Ground state of 18 particles with the Yukawa repulsion exp(−2r)/r on a cone

18 identical classical particles lie on the cone z = 4ρ, ρ ≤ 1 (ρ is the distance from the z axis). Each of the 153 pairs adds v = exp(−2r)/r, with r the straight-line distance. Enclose the lowest energy E₀ over all configurations.

Bounds, including the cost of any other n, are rounded outwards (lower ones down, upper ones up). Gaps come from the printed bounds.

The tangent in r² at r = 3.09 gives v ≥ 0.0030754 − 0.00025193r² (rounded outwards). All points lie in a ball of squared radius 289/64, so Σ_pairs r² ≤ 1463.0625, and E₀ ≥ 0.10. A regular 18-gon at ρ = 1 has the distances 0.347, 0.684, 1, 1.286, 1.532, 1.732, 1.879, 1.97, 2. Unrounded, they give v = 1.44, 0.372, 0.135, 0.0595, 0.0305, 0.0181, 0.0124, 0.00988, 0.00916, so E₀ ≤ 37.5.

The best of 600 numerical descents (point group C1), with its particles grouped by place on the meridian, and with distances and energies from the unrounded positions:
particles | ρ | z | azimuths φ (°) | nearest r | Σv within
1 | 0 | 0 | – | 0.735 | 0
1 | 0.178 | 0.713 | 0 | 0.735 | 0
1 | 0.325 | 1.298 | 184 | 0.771 | 0
1 | 0.429 | 1.716 | 11 | 0.86 | 0
2 | 0.53 to 0.55 | 2.14 to 2.19 | 119 254 | 0.92 to 0.93 | 0.136
1 | 0.683 | 2.734 | 349 | 0.882 | 0
4 | 0.75 to 0.79 | 2.99 to 3.15 | 57 133 206 283 | 0.88 to 0.93 | 0.583
7 | 1 | 4 | 0 50 102 155 206 257 310 | 0.84 to 0.87 | 1.695
Pairs between rows add 4.970. The total, verified and rounded up, gives E₀ ≤ 7.384.

Let K(x, x′) = Σ_m K_m(s, s′) cos m(φ − φ′), s being the place on the meridian. If each K_m is a positive semidefinite form in a few functions of s, then Σ_ij K, with i = j included, is a sum of squares. Subtracting it and sharing the one-body terms among the pairs gives E₀ ≥ 153 min [v − 2K(x, x′) + W(x) + W(x′)] with W = −K(x, x)/17. With functions adapted to the trial configuration above, a semidefinite program picks K at sampled positions, and the minimum is then bounded rigorously on small cells that cover all positions. Its dual, the relaxed optimum, is a pair distribution that no configuration need have. The table gives its (uncertified) particle count and mean z in zones cut midway between the rows above. Gaps are relative to 18a|v′(a)| = 10.2, with a = 0.859 the median nearest distance.
functions for m = 0, 1, … | relaxed optimum | lower bound | gap | seconds
5 2 1 | 1.82 at 0.07, 0.06 at 0.71, 1.81 at 1.2, 0.62 at 1.63, 1.24 at 2.18, 2.52 at 2.68, 0.62 at 3.02, 9.31 at 3.96 | 4.08 | 32% | 6.9
7 4 2 1 | 1.28 at ≈0, 0.43 at 0.81, 1.33 at 1.13, 0.38 at 1.72, 2.08 at 2.12, 1.33 at 2.71, 2.47 at 2.95, 8.7 at 3.98 | 6.09 | 13% | 5.9
10 6 5 3 2 1 | 1.05 at ≈0, 1.12 at 0.8, 0.79 at 1.34, 0.86 at 1.74, 2.1 at 2.13, 0.44 at 2.7, 4.16 at 3.02, 7.48 at 4 | 7.194 | 1.9% | 7.7
13 10 8 7 5 3 2 1 | 0.99 at ≈0, 1.01 at 0.72, 1 at 1.32, 0.81 at 1.67, 2.49 at 2.19, 0.32 at 2.77, 4.17 at 3.06, 7.21 at 4 | 7.313 | 0.70% | 18
13 12 12 11 10 8 6 5 3 2 1 1 | 1 at ≈0, 1 at 0.72, 1.05 at 1.32, 0.75 at 1.69, 2.49 at 2.18, 0.28 at 2.8, 4.21 at 3.05, 7.22 at 4 | 7.326 | 0.57% | 38

A harmonic costs nothing on a thin ring where its own sum vanishes. On the trial's largest row, the unrounded angles give Σ_ij cos m(φ − φ′) = 0.002, 0.01, 0.01, 0.01, 0.08, 0.07, 48.39, 0.11, 0.32, 0.07, 0.09 for m = 1 to 11. Of the best kernel's gap of 0.058 (with shares from unrounded values), 28% is the trial's Σ_ij K, led by m = 0 (11%), m = 1 (6%) and m = 4 (3%). Passing from sampled positions to whole cells loses 51%, and the rest is pairs above the minimum.

The number n of particles with z < 3.625 is 11 in the trial and 10.78 in the best kernel's relaxed optimum. Once n is fixed, pairs with two, one or no particles there can have separate minima. For n = 11 a new kernel gives 55 × 0.050488 + 77 × 0.047626 + 21 × 0.042936 ≥ 7.345. One more kernel is made for n = 0 to 10 together and one for n = 12 to 18 together (85 s in all), and each n takes the best bound from any kernel, the earlier ones included:
n | E, at least
0 to 8 | 7.964
9 | 7.699
10 | 7.436
11 | 7.345
12 | 7.505
13 | 7.702
14 to 18 | 7.884
Every ground state thus has n = 11, and any other n costs at least 0.052 more. In all, 7.345 ≤ E₀ ≤ 7.384, a gap of 0.38% against the tangent's 71%.